Is the CCSD density matrix that of any state? Metaboric acid (HOBO) with B–O2 at 1.8 Å, (10e, 9o)

The model geometry is planar Cs, with these bond lengths in Å: B–O1 1.32; B–O2 1.21; O1–H 0.96. Angles: O1–B–O2 180°, H–O1–B 117°. From there B–O2 is set to 1.8 Å, the pieces moving rigidly. H is the Coulomb Hamiltonian of 10 electrons in the 9 natural orbitals of a ¹A′ CASSCF/cc-pVDZ solution, with 6 inner orbitals (6 a′) kept full. This finite model is defined by its integrals in double precision, and its lower bounds say nothing about the continuum.

Orbitals (Cs labels; main atomic weights):
1 (a″): O1 2pπ
2 (a′): σ(B–O1); O1 2p 71%, B 2s 13%
3 (a″): O2 2pπ
4 (a′): in-plane π(B–O2); O2 2p 85%, B 2p 14%
5 (a′): σ(B–O2); O2 2p 55%, B 2s 26%
6 (a′): σ*(B–O2); O2 2p 42%, B 2s 40%
7 (a′): in-plane π*(B–O2); B 2p 67%, O2 2p 14%, non-valence 15%
8 (a″): π*(B–O); B 2p 68%, O2 2p 11%, non-valence 13%
9 (a′): σ*(B–O1); B 2p 37%, O1 2p 13%, B 2s 12%, non-valence 26%

The determinant Φ with occupations |222220000⟩ lies at −174.8595 hartree. E is H's lowest singlet eigenvalue, in millihartree (mEh) from there, and −E will be called the correlation energy. Which positivity conditions do the CCSD moments break, and does that take the CCSD energy below E?

Energy bounds are rounded outwards (lower ones down, upper ones up), and the Hartree–Fock, MP2, CCSD and CCSD(T) energies towards E. The bounds' gaps, and the percentages that follow, come from the printed numbers.

⟨H⟩ is linear in the one- and two-electron density matrices (the moments), so its minimum under conditions that every state obeys is a lower bound, here certified in interval arithmetic. The minimizing moments are called the optimum. With annihilators a, occupations n = a†a and their total N, ⟨B†B⟩ ≥ 0 for any linear combination B of monomials aa (D), a†a† (Q) or a†a (G). For aaa (T1) or a†aa (T2), the three-electron terms cancel in ⟨B†B + BB†⟩ ≥ 0. The moments are spin-invariant, and obey the sum rules ⟨X(N − 10)⟩ = ⟨XS_z⟩ = 0 for X = 1 or a†a.

Full CI (2,688 ¹A′ functions) gives a state Ψ with the leading weights |222220000⟩ 0.883, |222111100⟩ 0.021, |222202000⟩ 0.019, |221211010⟩ 0.018, |221120110⟩ 0.014, |222020200⟩ 0.011. Ψ proves E ≤ −183.51 and is numerically exact, so a lower bound's gap to that is its own slack. MP2, CCSD (iterated from the CISD amplitudes) and CCSD(T) are floating-point values for the same H, on the restricted Hartree–Fock solution that Φ relaxes to. Its HOMO–LUMO gap is 0.70 hartree. In mEh from Φ, it lies at −12.63, MP2 at −160.46, CCSD at −175.84 and CCSD(T) at −182.49.

The CCSD moments are symmetrized matrix elements between its left (Λ) and right states. They obey the sum rules and give its energy, but since the two states differ, squares need not be positive. Like the optima, they are uncertified. In this selection, n with no arrow counts both spins, and S is an orbital's spin.
rounded mean of | Ψ | CCSD | DQG+T1+T2 | DQG
n₁ | 1.993 | 1.994 | 1.993 | 1.986
n₂ | 1.984 | 1.985 | 1.984 | 1.979
n₃ | 1.941 | 1.954 | 1.938 | 1.929
n₄ | 1.927 | 1.941 | 1.924 | 1.913
n₅ | 1.905 | 1.913 | 1.902 | 1.891
n₆ | 0.098 | 0.091 | 0.101 | 0.122
n₇ | 0.073 | 0.059 | 0.077 | 0.088
n₈ | 0.064 | 0.050 | 0.067 | 0.074
n₉ | 0.014 | 0.014 | 0.014 | 0.017
a†₆↑a†₆↓a₅↓a₅↑ | −0.142 | −0.136 | −0.144 | −0.151
a†₇↑a†₇↓a₄↓a₄↑ | −0.109 | −0.098 | −0.111 | −0.124
a†₈↑a†₈↓a₃↓a₃↑ | −0.087 | −0.076 | −0.089 | −0.099
S₄·S₇ | −0.024 | −0.021 | −0.024 | −0.023
S₅·S₆ | −0.024 | −0.024 | −0.023 | −0.023

An eigenvalue is the least value of a condition's mean square over B with coefficients of norm 1. For the CCSD moments:
condition | eigenvalue | its operator B
D | −0.00052 | 0.92 a₇↓a₇↑ − 0.23 a₆↓a₆↑ − 0.19 a₈↓a₈↑ − 0.17 a₇↓a₆↑ + 0.17 a₇↑a₆↓ + …
Q | −0.00054 | 0.88 a†₅↑a†₅↓ − 0.38 a†₄↑a†₄↓ + 0.14 a†₃↑a†₃↓ − 0.13 a†₄↑a†₅↓ + 0.13 a†₄↓a†₅↑ + …
G | −0.00098 | 0.44 a†₅↑a₆↑ + 0.44 a†₅↓a₆↓ − 0.43 a†₃↑a₈↑ − 0.43 a†₃↓a₈↓ + 0.32 a†₄↑a₇↑ + …
T1 | −0.00037 | 0.97 a₈↓a₈↑a₁↑ − 0.13 a₉↓a₈↑a₂↑ − 0.11 a₉↓a₉↑a₁↑ + …
T2 | −0.0021 | 0.28 n₆↑a₅↑ − 0.26 a†₄↑a₇↑a₅↑ − 0.25 a†₇↑a₆↑a₄↑ + 0.25 a†₃↑a₈↑a₅↑ + 0.23 a†₈↑a₆↑a₃↑ + …

CCSD violates D, for example on orbitals 3 [O2 2pπ], 4 [in-plane π(B–O2)], 7 [in-plane π*(B–O2)] and 8 [π*(B–O)]. Take B₁ = a₄↑a₃↑ and B₂ = a₈↑a₇↑.
rounded mean of | Ψ | CCSD
B₁†B₁ = n₃↑n₄↑ | 0.9386 | 0.9490
B₂†B₂ = n₇↑n₈↑ | 0.0047 | 0.0019
B₁†B₂ = a†₃↑a†₄↑a₈↑a₇↑ | −0.0510 | −0.0460
In the last column the cross term's size exceeds the Cauchy–Schwarz limit √(0.9490×0.0019) = 0.0425. For B = B₁ + 17B₂, ⟨B†B⟩ = 0.9490 + 289×0.0019 − 34×0.0460 = −0.0659, against 0.5629 in Ψ.

CCSD violates Q, for example on orbitals 3 [O2 2pπ], 4 [in-plane π(B–O2)], 7 [in-plane π*(B–O2)] and 8 [π*(B–O)]. Take B₁ = a†₇↑a†₈↑ and B₂ = a†₃↑a†₄↑.
rounded mean of | Ψ | CCSD
B₁†B₁ = (1−n₇↑)(1−n₈↑) = 1 − n₇↑ − n₈↑ + n₇↑n₈↑ | 0.9361 | 0.9471
B₂†B₂ = (1−n₃↑)(1−n₄↑) = 1 − n₃↑ − n₄↑ + n₃↑n₄↑ | 0.0045 | 0.0019
B₁†B₂ = a₈↑a₇↑a†₃↑a†₄↑ = a†₃↑a†₄↑a₈↑a₇↑ | −0.0510 | −0.0460
In the last column the cross term's size exceeds the Cauchy–Schwarz limit √(0.9471×0.0019) = 0.0424. For B = B₁ + 17B₂, ⟨B†B⟩ = 0.9471 + 289×0.0019 − 34×0.0460 = −0.0678, against 0.5026 in Ψ.

CCSD violates G, for example on orbitals 3 [O2 2pπ], 4 [in-plane π(B–O2)], 7 [in-plane π*(B–O2)] and 8 [π*(B–O)]. Take B₁ = a†₈↑a₄↓ and B₂ = a†₃↑a₇↓.
rounded mean of | Ψ | CCSD
B₁†B₁ = n₄↓(1−n₈↑) = n₄↓ − n₄↓n₈↑ | 0.93857 | 0.94884
B₂†B₂ = (1−n₃↑)n₇↓ = n₇↓ − n₃↑n₇↓ | 0.00697 | 0.00372
B₁†B₂ = a†₄↓a₈↑a†₃↑a₇↓ = a†₃↑a†₄↓a₈↑a₇↓ | −0.06983 | −0.06213
In the last column the cross term's size exceeds the Cauchy–Schwarz limit √(0.94884×0.00372) = 0.05941. For B = B₁ + 13B₂, ⟨B†B⟩ = 0.94884 + 169×0.00372 − 26×0.06213 = −0.03786, against 0.30092 in Ψ.

CCSD violates T1, for example on orbitals 1 [O1 2pπ], 3 [O2 2pπ], 4 [in-plane π(B–O2)], 7 [in-plane π*(B–O2)] and 8 [π*(B–O)]. Take B₁ = a₄↑a₃↑a₁↑ and B₂ = a₈↑a₇↑a₁↑ (braces are anticommutators).
rounded mean of | Ψ | CCSD
{B₁†, B₁} = n₁↑n₃↑n₄↑ + (1−n₁↑)(1−n₃↑)(1−n₄↑) = 1 − n₁↑ − n₃↑ − n₄↑ + n₁↑n₃↑ + n₁↑n₄↑ + n₃↑n₄↑ | 0.93546 | 0.94619
{B₂†, B₂} = n₁↑n₇↑n₈↑ + (1−n₁↑)(1−n₇↑)(1−n₈↑) | 0.00482 | 0.00218
{B₁†, B₂} = [n₁↑ + (1−n₁↑)]a†₃↑a†₄↑a₈↑a₇↑ = a†₃↑a†₄↑a₈↑a₇↑ | −0.05105 | −0.04600
In the last column the cross term's size exceeds the Cauchy–Schwarz limit √(0.94619×0.00218) = 0.04542. For B = B₁ + 19B₂, ⟨B†B + BB†⟩ = 0.94619 + 361×0.00218 − 38×0.04600 = −0.01483, against 0.73558 in Ψ.

CCSD violates T2, for example on orbitals 1 [O1 2pπ], 3 [O2 2pπ], 4 [in-plane π(B–O2)], 7 [in-plane π*(B–O2)] and 8 [π*(B–O)]. Take B₁ = a†₇↓a₃↑a₁↑, B₂ = a†₄↓a₈↑a₁↑ and B₃ = a†₄↓a₈↑a₃↑.
rounded mean of | Ψ | CCSD
{B₁†, B₁} = n₁↑n₃↑(1−n₇↓) + (1−n₁↑)(1−n₃↑)n₇↓ = n₇↓ + n₁↑n₃↑ − n₁↑n₇↓ − n₃↑n₇↓ | 0.93788 | 0.94820
{B₂†, B₂} = n₁↑(1−n₄↓)n₈↑ + (1−n₁↑)n₄↓(1−n₈↑) | 0.00730 | 0.00407
{B₃†, B₃} = n₃↑(1−n₄↓)n₈↑ + (1−n₃↑)n₄↓(1−n₈↑) | 0.00285 | 0.00289
{B₁†, B₂} = [n₁↑ + (1−n₁↑)]a†₃↑a†₄↓a₈↑a₇↓ = a†₃↑a†₄↓a₈↑a₇↓ | −0.06983 | −0.06213
{B₁†, B₃} = −[n₃↑ + (1−n₃↑)]a†₁↑a†₄↓a₈↑a₇↓ = −a†₁↑a†₄↓a₈↑a₇↓ | 0.00133 | 0.00024
{B₂†, B₃} = [(1−n₄↓)n₈↑ − n₄↓(1−n₈↑)]a†₁↑a₃↑ = −(n₄↓ − n₈↑)a†₁↑a₃↑ | −0.00060 | −0.00049
For B = B₁ + 15B₂ + 2B₃, the last column gives ⟨B†B + BB†⟩ = 0.94820 + 225×0.00407 + 4×0.00289 − 30×0.06213 + 4×0.00024 − 60×0.00049 = −0.01683, against 0.46620 in Ψ.

The lower bounds L are:
conditions | L | gap over −E | seconds
DQ | −1564.67 | 753% | 1.0
DQG | −201.37 | 9.7% | 1.5
DQG+T1 | −193.62 | 5.5% | 3.4
DQG+T1+T2 | −185.55 | 1.1% | 28
Each comes with an identity ⟨H⟩ − L = a sum of squares, which holds for any moments that obey the sum rules. Split by condition, the certificates found give, in mEh:
certificate | moments | D | Q | G | T1 | T2 | rounding | ⟨H⟩ − L
DQ | Ψ | 352.61 | 1028.54 | – | – | – | 0.01 | 1381.16
DQ | CCSD | 338.32 | 1050.51 | – | – | – | 0.00 | 1388.83
DQG | Ψ | 1.45 | 2.60 | 13.80 | – | – | 0.01 | 17.86
DQG | CCSD | 1.39 | 2.31 | 21.82 | – | – | 0.01 | 25.53
DQG+T1 | Ψ | 0.20 | 0.74 | 5.80 | 3.36 | – | 0.01 | 10.11
DQG+T1 | CCSD | 0.15 | 0.57 | 14.17 | 2.89 | – | 0.00 | 17.78
DQG+T1+T2 | Ψ | 0.00 | 0.02 | 0.78 | 0.00 | 1.23 | 0.01 | 2.04
DQG+T1+T2 | CCSD | 0.00 | 0.06 | 3.67 | 0.00 | 5.98 | 0.00 | 9.71

CCSD is at least 7.67 mEh above E (about 4.2% of −E), although no state has its moments. CCSD(T) is at least 1.02 mEh above E (about 0.56% of −E). MP2 is at least 23.05 mEh above E (about 13% of −E).